Free energy of the Ising model with couplings of both signs on the Union Jack lattice with two types of bond

The infinite Union Jack lattice has sites A and B in each cell (x,y). With a bare letter meaning cell 0, the bonds of type 1 are the translates of A–A(1,0), A–A(0,1), A–B(−1,0) and A–B(0,−1); those of type 2 are the translates of A–B and A–B(−1,−1). Each site has a spin + or −, and δᵢⱼ is 1 for equal spins and 0 otherwise. The Boltzmann weight has a factor (3/4)^δᵢⱼ for each bond of type 1 and (6/5)^δᵢⱼ for each bond of type 2. Up to a shift of the energy's zero, that is H = −ΣJσᵢσⱼ with βJ₁ = −0.144 and βJ₂ = 0.091. Z sums these weights on a box of N sites with free boundaries. Bound p = lim (ln Z)/N, which is −βf per site.

Bounds are rounded outwards (lower ones down, upper ones up). Gaps and percentages come from the printed numbers, unless stated otherwise.

The best product state found is uniform. By Gibbs–Bogoliubov, p is at least any state's entropy plus its mean log weight, here ln 2 + ln(3/4) + (1/2) ln(6/5), so p ≥ 0.4966.

Order the sites by y, then x, then letter, and write the weight as a product of one factor W per site, which depends on that site and on a few earlier ones, its shield. Summing over the last site turns its W into a number R(shield), and so on backwards, so each site multiplies Z by between min R and max R. Moving a positive factor from some sites in one W to their translates in another leaves p unchanged, and can make R more even. Each site is numbered 0, and its shield 1, 2, … is the first k of its list, but always includes those before the semicolon, with which it interacts.
A: B(−1,0), A(−1,0), B(0,−1), A(0,−1), B(−1,−1); B(1,−1), A(1,−1), B(2,−1), A(2,−1), B(−2,0), B(3,−1), A(3,−1)
B: A; B(1,−1), A(1,−1), B(−1,0), B(0,−1), B(2,−1), A(2,−1), A(−1,0), B(−2,0), B(3,−1), A(3,−1), A(−2,0)
Shield states are listed up to reversing all spins.

With nothing moved, only the sites that interact with site 0 matter.
A: W = (3/4)^(δ₀₁ + δ₀₂ + δ₀₃ + δ₀₄) · (6/5)^δ₀₅, so R(+++++) = 0.380 + 1 = 1.380, R(++++−) = 0.316 + 1.200 = 1.516, R(+++−+) = R(++−++) = R(+−+++) = R(+−−−−) = 0.506 + 0.750 = 1.256, R(+++−−) = R(++−+−) = R(+−++−) = R(+−−−+) = 0.422 + 0.900 = 1.322, and otherwise R = 1.238.
B: W = (6/5)^δ₀₁, and R = 6/5 + 1 = 11/5 always.
Hence, rounding outwards, 1.237 × 11/5 ≤ e^(2p) ≤ 1.517 × 11/5, and 0.500 ≤ p ≤ 0.603.

At k = 1, move factors from 2,5 of A to 0,3 of A; 4,5 of A to 0,1 of A and 3,4 of A to 0,1 of B.
A: W = (3/4)^(δ₀₁ + δ₀₂ + δ₀₃ + δ₀₄) · (6/5)^δ₀₅ · (17/18)^(δ₀₁ + δ₀₃ − δ₂₅ − δ₄₅) · (14/15)^δ₃₄, so R(+++++) = 0.3544 + 1.0464 ≈ 1.401, R(++++−) = 1.383, R(+++−+) = 1.272, R(+++−−) = 1.351, R(++−++) = 1.330, R(++−+−) = 1.248, R(++−−+) = R(++−−−) = 0.630 + 0.525 = 1.155, R(+−+++) = 1.187, R(+−++−) = 1.261, R(+−+−+) = 1.165, R(+−+−−) = 1.319, R(+−−++) = R(+−−+−) = 1.238, R(+−−−+) = 1.165, R(+−−−−) = 1.241.
B: W = (6/5)^δ₀₁ · (15/14)^δ₀₁, and R = 9/7 + 1 = 16/7 always.
Hence, rounding outwards, 1.155 × 16/7 ≤ e^(2p) ≤ 1.401 × 16/7, and 0.485 ≤ p ≤ 0.582.

At k = 2, move factors from 2,5 of A to 0,3 of A; 4,5 of A to 0,1 of A; 1,2 of A to 0,1 of B; 1,3 of A to 0,2 of B and 3,4 of A to 0,1 of B.
A: W = (3/4)^(δ₀₁ + δ₀₂ + δ₀₃ + δ₀₄) · (6/5)^δ₀₅ · (27/28)^(δ₀₁ + δ₀₃ − δ₂₅ − δ₄₅) · (16/17)^(δ₁₂ + δ₃₄) · (12/13)^δ₁₃, so R(+++++) = 1.190, R(++++−) = 1.222, R(+++−+) = R(+−+++) = 1.100, R(+++−−) = R(+−++−) = 1.164, R(++−++) = R(+−−−−) = 1.226, R(++−+−) = R(+−−−+) = 1.200, R(++−−+) = R(++−−−) = 0.598 + 0.498 = 1.096, R(+−+−+) = 1.099, R(+−+−−) = 1.189, R(+−−++) = R(+−−+−) = 0.675 + 0.563 = 1.238.
B: W = (6/5)^δ₀₁ · (17/16)^(2δ₀₁) · (13/12)^δ₀₂, so R(++) = 1.468 + 1 = 2.468, R(+−) = 1.355 + 1.083 = 2.438.
Hence, rounding outwards, 1.096 × 2.438 ≤ e^(2p) ≤ 1.238 × 2.468, and 0.491 ≤ p ≤ 0.559.

Next, arbitrary moved factors are optimized for each side separately, the lower one by a local search. The upper bound is then the Markov entropy decomposition, which replaces the entropy per site by that of a site given its shield. Gaps are relative to Δ = p − 0.4966, the gain over uniformly random states, which is 0.0299 at the midpoint of the best bounds.
k | shield states | p ≥ | p ≤ | gap/Δ | time
1 | 17 | 0.500 | 0.559 | 197% | 0.07 s
2 | 18 | 0.500 | 0.553 | 177% | 0.09 s
3 | 20 | 0.505 | 0.547 | 140% | 0.09 s
4 | 24 | 0.505 | 0.545 | 134% | 0.09 s
6 | 64 | 0.516 | 0.539 | 77% | 0.1 s
8 | 256 | 0.5232 | 0.5296 | 21% | 0.2 s
10 | 1,024 | 0.5255 | 0.5273 | 6.0% | 0.8 s
12 | 4,096 | 0.5259 | 0.5270 | 3.7% | 12 s

The Bethe approximation, 0.5214, lies 15% of Δ below the best lower bound. At k = 8, the upper bound is 0.603 with nothing moved, no better with one-site factors, 0.5306 with pairs, no better with triples and 0.5296 with four-site factors, as with all factors. Leaving one site that doesn't interact with site 0 out of a k = 8 shield raises the unrounded upper bound by these shares of Δ: for A, B(1,−1) 25%, A(1,−1) 24%, B(2,−1) 0.47%; for B, B(1,−1) 31%, A(1,−1) 25%, B(−1,0) 25%, B(0,−1) 15%, B(2,−1) 3.6%, A(2,−1) 0.81%, A(−1,0) 2.5%.

The local distribution that attains the k = 12 upper bound has, uncertified, ⟨δᵢⱼ⟩ = 0.404 on type 1 and ⟨δᵢⱼ⟩ = 0.574 on type 2, against 0.500 and 0.500 in the product state. With the weight (6/5)^(δᵢⱼ) changed to w^(δᵢⱼ), w = 12/11 gives p ≤ 0.4736 and w = 33/25 gives p ≤ 0.5830. As p is convex in ln w, with slope ⟨δᵢⱼ⟩ on type 2, chords to p ≥ 0.5259 prove 0.548 ≤ ⟨δᵢⱼ⟩ ≤ 0.600, averaged over bonds of type 2.